Where Temple's bound loses for ¹Σ⁺, ³Σ⁺ and ³Π in BLiH⁷⁺ (line, R = 0.8 bohr)

Two electrons move in the continuum around fixed nuclei: B, H and Li lie on a line in that order, with spacing R, where R = 0.8. In atomic units Ĥ = h₁ + h₂ + 1/r₁₂, with h = −∇²/2 − 5/r_B − 1/r_H − 3/r_Li. Energies omit the nuclear repulsion, 3/0.8 + 5/0.8 + 15/1.6 = 19.375. The point group is C∞v, of whose rotations about the z axis only multiples of 45° are used to sort the states. In each of the sectors ¹Σ⁺ (totally symmetric), ³Σ⁺ and ³Π (transforming like x), the levels are E₀ ≤ E₁ ≤ …, with each multiplet counted once. How is a trial function's residual spread over kinetic energy, and what does weighting it gain?

Bounds are rounded outwards (lower ones and ρ down, upper ones up), and gaps and percentages come from the printed numbers. Gaps, w and w·m are rounded up, and shares of ‖r‖² down.

Certified lower bounds on the levels of h include −15.660 (1σ), −9.234 (2σ), −6.695 (3σ), −5.994 (1π), −5.240 (4σ), −4.362 (2π) and −3.144 (3π). Their sums bound the levels of Ĥ, as the repulsion is positive. Bazley's projection, 1/r₁₂ ≥ (Q r₁₂ Q)⁻¹ with Q spanned by the pairs of 38 orbitals, restores part of it:

sector | some low configurations without repulsion | Bazley's E₀ ≥ | Bazley's E₁ ≥
¹Σ⁺ | (1σ)² −31.320, 1σ 2σ −24.894, 1σ 3σ −22.355 | −28.655 | −24.113
³Σ⁺ | 1σ 2σ −24.894, 1σ 3σ −22.355, 1σ 4σ −20.900 | −24.146 | −21.308
³Π | 1σ 1π −21.654, 1σ 2π −20.022, 1σ 3π −18.804 | −20.586 | −19.278

For a normalized ψ of K symmetrized correlated Gaussians, λ = ⟨Ĥ⟩ is an upper bound and r = (Ĥ − λ)ψ is the residual. If λ < ρ ≤ E₁, then (Ĥ − E₀)(Ĥ − ρ) ≥ 0, which gives Temple's E₀ ≥ λ − ‖r‖²/(ρ − λ). Even with half its kinetic energy, h is certified to stay above −32. So with T the electrons' kinetic energy and any s > 0, Ĥ + c ≥ (T + s)/2 for c = 64 + s/2. Dividing the product by Ĥ + c discounts the residual's short wavelengths, and gives the weighted bound E₀ ≥ λ − μ(ρ + c)/(ρ − λ) for a certified μ ≥ 2⟨r|(T + s)⁻¹|r⟩. Both norms are rounded up far enough to cover the rounding of λ.

Both norms come from m(t) = ⟨r|exp(−tT)|r⟩, in which kinetic energies above about 1/t are damped: ‖r‖² = m(0), and μ must be at least 2∫exp(−st)m(t)dt over t > 0. That integrand is convex, so trapezoids overestimate it, and any μ ≥ Σ w·m will do. The weight w is exp(−st) times the lengths of the intervals beside t, with 2/s for the unbounded one. Each sector's first table has m for several bases, and that sum for the largest, all rounded up. Its second compares some smaller bases' gaps with their error, estimated by the height δ of their λ above the best one.

¹Σ⁺ has ρ = −24.113, s = 20 and c = 74:

t | m, K = 8 | m, K = 32 | m, K = 128 | w | w·m
0 | 98.3 | 21.8 | 3.23 | 2.00×10⁻⁷ | 6.46×10⁻⁷
2×10⁻⁷ | not computed | not computed | 0.280 | 1.00×10⁻⁶ | 2.80×10⁻⁷
1×10⁻⁶ | not computed | not computed | 0.0773 | 4.80×10⁻⁶ | 3.72×10⁻⁷
5×10⁻⁶ | not computed | 3.34 | 0.0237 | 1.90×10⁻⁵ | 4.51×10⁻⁷
2×10⁻⁵ | 45.3 | 1.23 | 0.00865 | 9.50×10⁻⁵ | 8.22×10⁻⁷
0.0001 | 16.4 | 0.442 | 0.00239 | 0.000480 | 1.15×10⁻⁶
0.0005 | 4.27 | 0.128 | 0.000640 | 0.00189 | 1.21×10⁻⁶
0.002 | 1.59 | 0.0361 | 0.000181 | 0.00913 | 1.66×10⁻⁶
0.01 | 0.355 | 0.00712 | 3.39×10⁻⁵ | 0.0393 | 1.34×10⁻⁶
0.05 | 0.0379 | 0.000941 | 3.74×10⁻⁶ | 0.0516 | 1.93×10⁻⁷

The sum is at most 8.13×10⁻⁶. With μ = 8.13×10⁻⁶ and λ = −28.3648732 the gap is 8.13×10⁻⁶·49.887/4.2518732 ≤ 0.0000954, against Temple's 3.23/4.2518732 ≤ 0.760. So E₀ ∈ [−28.3649686, −28.3648732].

K | λ | δ | ‖r‖² | μ | Temple gap/δ | weighted gap/δ
1 | −26.119 | 2.25 | 336 | 3.72 | 74 | 41
2 | −27.813 | 0.552 | 298 | 1.12 | 146 | 27
4 | −28.210 | 0.155 | 206 | 0.309 | 324 | 24
8 | −28.339 | 0.0259 | 98.3 | 0.0528 | 898 | 24

³Σ⁺ has ρ = −21.308, s = 20 and c = 74:

t | m, K = 16 | m, K = 64 | m, K = 256 | w | w·m
0 | 62.2 | 10.9 | 2.16 | 2.00×10⁻⁷ | 4.32×10⁻⁷
2×10⁻⁷ | not computed | not computed | 0.179 | 1.00×10⁻⁶ | 1.79×10⁻⁷
1×10⁻⁶ | not computed | not computed | 0.0370 | 4.80×10⁻⁶ | 1.78×10⁻⁷
5×10⁻⁶ | not computed | 1.36 | 0.0103 | 1.90×10⁻⁵ | 1.96×10⁻⁷
2×10⁻⁵ | not computed | 0.534 | 0.00427 | 9.50×10⁻⁵ | 4.06×10⁻⁷
0.0001 | 12.5 | 0.175 | 0.00166 | 0.000480 | 7.97×10⁻⁷
0.0005 | 3.98 | 0.0505 | 0.000608 | 0.00189 | 1.15×10⁻⁶
0.002 | 1.24 | 0.0170 | 0.000208 | 0.00913 | 1.90×10⁻⁶
0.01 | 0.266 | 0.00343 | 3.82×10⁻⁵ | 0.0393 | 1.51×10⁻⁶
0.05 | 0.0457 | 0.000474 | 2.87×10⁻⁶ | 0.0516 | 1.49×10⁻⁷

The sum is at most 6.90×10⁻⁶. With μ = 6.90×10⁻⁶ and λ = −24.131590 the gap is 6.90×10⁻⁶·52.692/2.823590 ≤ 0.000129, against Temple's 2.16/2.823590 ≤ 0.765. So E₀ ∈ [−24.131719, −24.131590].

K | λ | δ | ‖r‖² | μ | Temple gap/δ | weighted gap/δ
1 | −21.532 | 2.60 | 202 | 3.36 | 347 | 304
2 | −23.064 | 1.07 | 198 | 1.29 | 105 | 36
4 | −23.800 | 0.332 | 149 | 0.461 | 180 | 29
8 | −24.038 | 0.0936 | 104 | 0.158 | 407 | 33
16 | −24.110 | 0.0216 | 62.2 | 0.0440 | 1028 | 38

³Π has ρ = −19.278, s = 20 and c = 74 (its Gaussians also reach ³Φ, which Bazley's bound puts above −17.491):

t | m, K = 16 | m, K = 64 | m, K = 256 | w | w·m
0 | 44.4 | 9.48 | 3.32 | 1.00×10⁻⁶ | 3.32×10⁻⁶
1×10⁻⁶ | not computed | not computed | 0.185 | 5.00×10⁻⁶ | 9.25×10⁻⁷
5×10⁻⁶ | not computed | 0.859 | 0.0647 | 1.90×10⁻⁵ | 1.23×10⁻⁶
2×10⁻⁵ | 16.3 | 0.293 | 0.0274 | 9.50×10⁻⁵ | 2.61×10⁻⁶
0.0001 | 4.94 | 0.102 | 0.00794 | 0.000480 | 3.82×10⁻⁶
0.0005 | 1.49 | 0.0370 | 0.00241 | 0.00189 | 4.56×10⁻⁶
0.002 | 0.547 | 0.0132 | 0.000987 | 0.00913 | 9.02×10⁻⁶
0.01 | 0.151 | 0.00319 | 0.000288 | 0.0393 | 1.14×10⁻⁵
0.05 | 0.0262 | 0.000488 | 4.08×10⁻⁵ | 0.0516 | 2.11×10⁻⁶

The sum is at most 3.90×10⁻⁵. With μ = 3.91×10⁻⁵ and λ = −20.55890 the gap is 3.91×10⁻⁵·54.722/1.28090 ≤ 0.00168, against Temple's 3.32/1.28090 ≤ 2.60. So E₀ ∈ [−20.56058, −20.55890].

K | λ | δ | ‖r‖² | μ | Temple gap/δ | weighted gap/δ
2 | −19.975 | 0.584 | 176 | 0.817 | 432 | 110
4 | −20.363 | 0.196 | 127 | 0.248 | 597 | 64
8 | −20.501 | 0.0579 | 78.1 | 0.0863 | 1103 | 67
16 | −20.547 | 0.0119 | 44.4 | 0.0200 | 2940 | 72

At most 2.72 m(t) of ‖r‖² can lie at kinetic energies T < 1/t, so the rest lies higher. That share is shown for the largest basis, using a lower bound on its ‖r‖². The table also gives the factors by which the error and the two norms fall as K grows, and the enclosure's width relative to the ionization energy (the ion's ground energy, from a separate trial function, less this level's upper bound: −15.656 + 28.364 = 12.708 for ¹Σ⁺, −15.656 + 24.131 = 8.475 for ³Σ⁺, −15.656 + 20.558 = 4.902 for ³Π).

sector | share of ‖r‖² | K | δ falls by | μ by | ‖r‖² by | width | seconds for the largest basis
¹Σ⁺ | 1 − 2.72·0.280/3.22 ≥ 76% at T > 5000000 | 2 → 8 | 21 | 21 | 3.0 | 0.00075% | 8.6
³Σ⁺ | 1 − 2.72·0.179/2.15 ≥ 77% at T > 5000000 | 4 → 16 | 15 | 10 | 2.4 | 0.0015% | 34
³Π | 1 − 2.72·0.185/3.30 ≥ 84% at T > 1000000 | 4 → 16 | 16 | 12 | 2.9 | 0.034% | 45